Exact dimer ground states of a spin-(½, ½, 3/2, 3/2) chain with two dimers per cell

Each cell n ∈ ℤ has spins aₙ, bₙ, cₙ and dₙ of lengths ½, ½, 3/2 and 3/2 (ħ = 1), in that order. With Tₙ = aₙ + bₙ and Uₙ = cₙ + dₙ,

H = D + λV, D = Σₙ [0.5 Tₙ² + 0.5 Uₙ²], V = Σₙ [cₙ·Tₙ + bₙ·Uₙ + aₙ₊₁·Uₙ].

Singlets on these dimers have energy 0. Bracket the range −λ₋ ≤ λ ≤ λ₊ in which no state is lower.

Bounds are rounded outwards (lower ones down, upper ones up), but values after ≈ are rounded to the nearest. Percentages come from the printed bounds.

If C is a spin, or a sum of spins, outside a dimer of total spin T, and has length at most ℓ, then −r T²/2 ≤ C·T ≤ ℓ T²/2, with r = 1 for ℓ = ½ and ℓ + 1 otherwise, the triplet being the worst case. H ≥ 0 as long as each dimer's term in D pays for its terms in λV.

For λ > 0, the terms of V, grouped by dimer, obey cₙ·Tₙ ≥ −(5/2) Tₙ²/2 and (bₙ + aₙ₊₁)·Uₙ ≥ −2 Uₙ²/2, so λ₊ ≥ 2/5. H is also the sum of the translates of

0.5 T₁² + 0.5 U₁² + λ[c₁·T₁ + b₁·U₁ + a₂·U₁],

which on a₁…a₂ first turns negative at |λ| = 0.5146 for total spin ½, 0.6544 for 3/2, 1.4248 for 5/2 and 5.6343 for 7/2 (and no sooner for any other), so λ₊ ≥ 0.514.

Any state with ⟨λV⟩ < 0 wins once |λ| > ⟨D⟩/|⟨V⟩|. Trial states that gained little or nothing are left out. As a product state that repeats every two cells, couple b₁ + d₁ (spin 2) with c₁ to total spin ½, pointing up, so that ⟨b₁·c₁⟩ = −9/8, ⟨c₁·d₁⟩ = −27/8, ⟨bᶻ₁⟩ = 1/4, ⟨dᶻ₁⟩ = 3/4 and ⟨cᶻ₁⟩ = −1/2; likewise b₂ + d₂ with c₂, pointing down; point a₁ up and a₂ down. Per cell this has ⟨D⟩ = 5/4 and ⟨V⟩ = −15/8, so λ₊ ≤ 2/3. The best state of a finite run, with singlets elsewhere, gives λ₊ ≤ 0.6285 on a₁…d₁ (total spin 1), 0.5976 on a₁…b₂ (1) and 0.5629 on a₁…d₂ (1). Matrix-product states of bond dimension χ give λ₊ ≤ 1.5660/2.8919 ≤ 0.5416 (χ = 4), 1.4929/2.8533 ≤ 0.5233 (χ = 8) and 1.4306/2.7411 ≤ 0.522 (χ = 16). Sharing each term among its copies in a cluster, equally or optimally, gives these lower bounds on λ₊:

best cluster tried of each length | equal shares | optimized | short of 0.522 by | time
a₁…a₂ | 0.5145 | 0.5145 | 1.4% | 0.03 s
d₁…a₃ | 0.5145 | 0.5145 | 1.4% | 0.04 s
a₁…c₂ | 0.3999 | 0.5170 | 0.96% | 0.09 s
a₁…d₂ | 0.482 | 0.5172 | 0.92% | 0.7 s
a₁…a₃ | 0.5145 | 0.5198 | 0.42% | 3 s

So 0.5198 ≤ λ₊ ≤ 0.522. The lower bound comes from the row a₁…a₃, and the upper from the state with χ = 16, by separate certificates that are not printed.

For λ < 0, the terms of −V, grouped by dimer, obey −cₙ·Tₙ ≥ −(3/2) Tₙ²/2 and −(bₙ + aₙ₊₁)·Uₙ ≥ −Uₙ²/2, so λ₋ ≥ 2/3. H is also the sum of the translates of

0.5 T₁² + 0.5 U₁² + λ[c₁·T₁ + b₁·U₁ + a₂·U₁],

which on a₁…a₂ first turns negative at |λ| = 1.1120 for total spin ½, 0.8374 for 3/2, 0.9800 for 5/2 and 1.2373 for 7/2 (and no sooner for any other), so λ₋ ≥ 0.837.

As a product state that repeats every cell, couple a₁ + c₁ (spin 2) with d₁ to total spin ½, pointing up, so that ⟨a₁·d₁⟩ = −9/8, ⟨c₁·d₁⟩ = −27/8, ⟨aᶻ₁⟩ = 1/4, ⟨cᶻ₁⟩ = 3/4 and ⟨dᶻ₁⟩ = −1/2; point b₁ up. Per cell this has ⟨D⟩ = 5/4 and ⟨V⟩ = 21/16, so λ₋ ≤ 20/21 ≈ 0.9524. Finite runs give λ₋ ≤ 0.9153 on a₁…b₂ (total spin 1) and 0.8752 on a₁…d₂ (1). Matrix-product states give λ₋ ≤ 0.9230/1.0621 ≤ 0.8691 (χ = 8), 0.9001/1.0463 ≤ 0.8603 (χ = 16) and 0.9052/1.0538 ≤ 0.859 (χ = 32). Clusters give these lower bounds on λ₋:

best cluster tried of each length | equal shares | optimized | short of 0.859 by | time
a₁…a₂ | 0.837 | 0.837 | 2.6% | 0.03 s
d₁…a₃ | 0.837 | 0.837 | 2.6% | 0.04 s
c₁…a₃ | 0.694 | 0.840 | 2.2% | 0.2 s
a₁…d₂ | 0.755 | 0.842 | 2.0% | 0.7 s
a₁…a₃ | 0.837 | 0.846 | 1.5% | 4 s

So 0.846 ≤ λ₋ ≤ 0.859. The lower bound comes from the row a₁…a₃, and the upper from the state with χ = 32, by separate certificates that are not printed.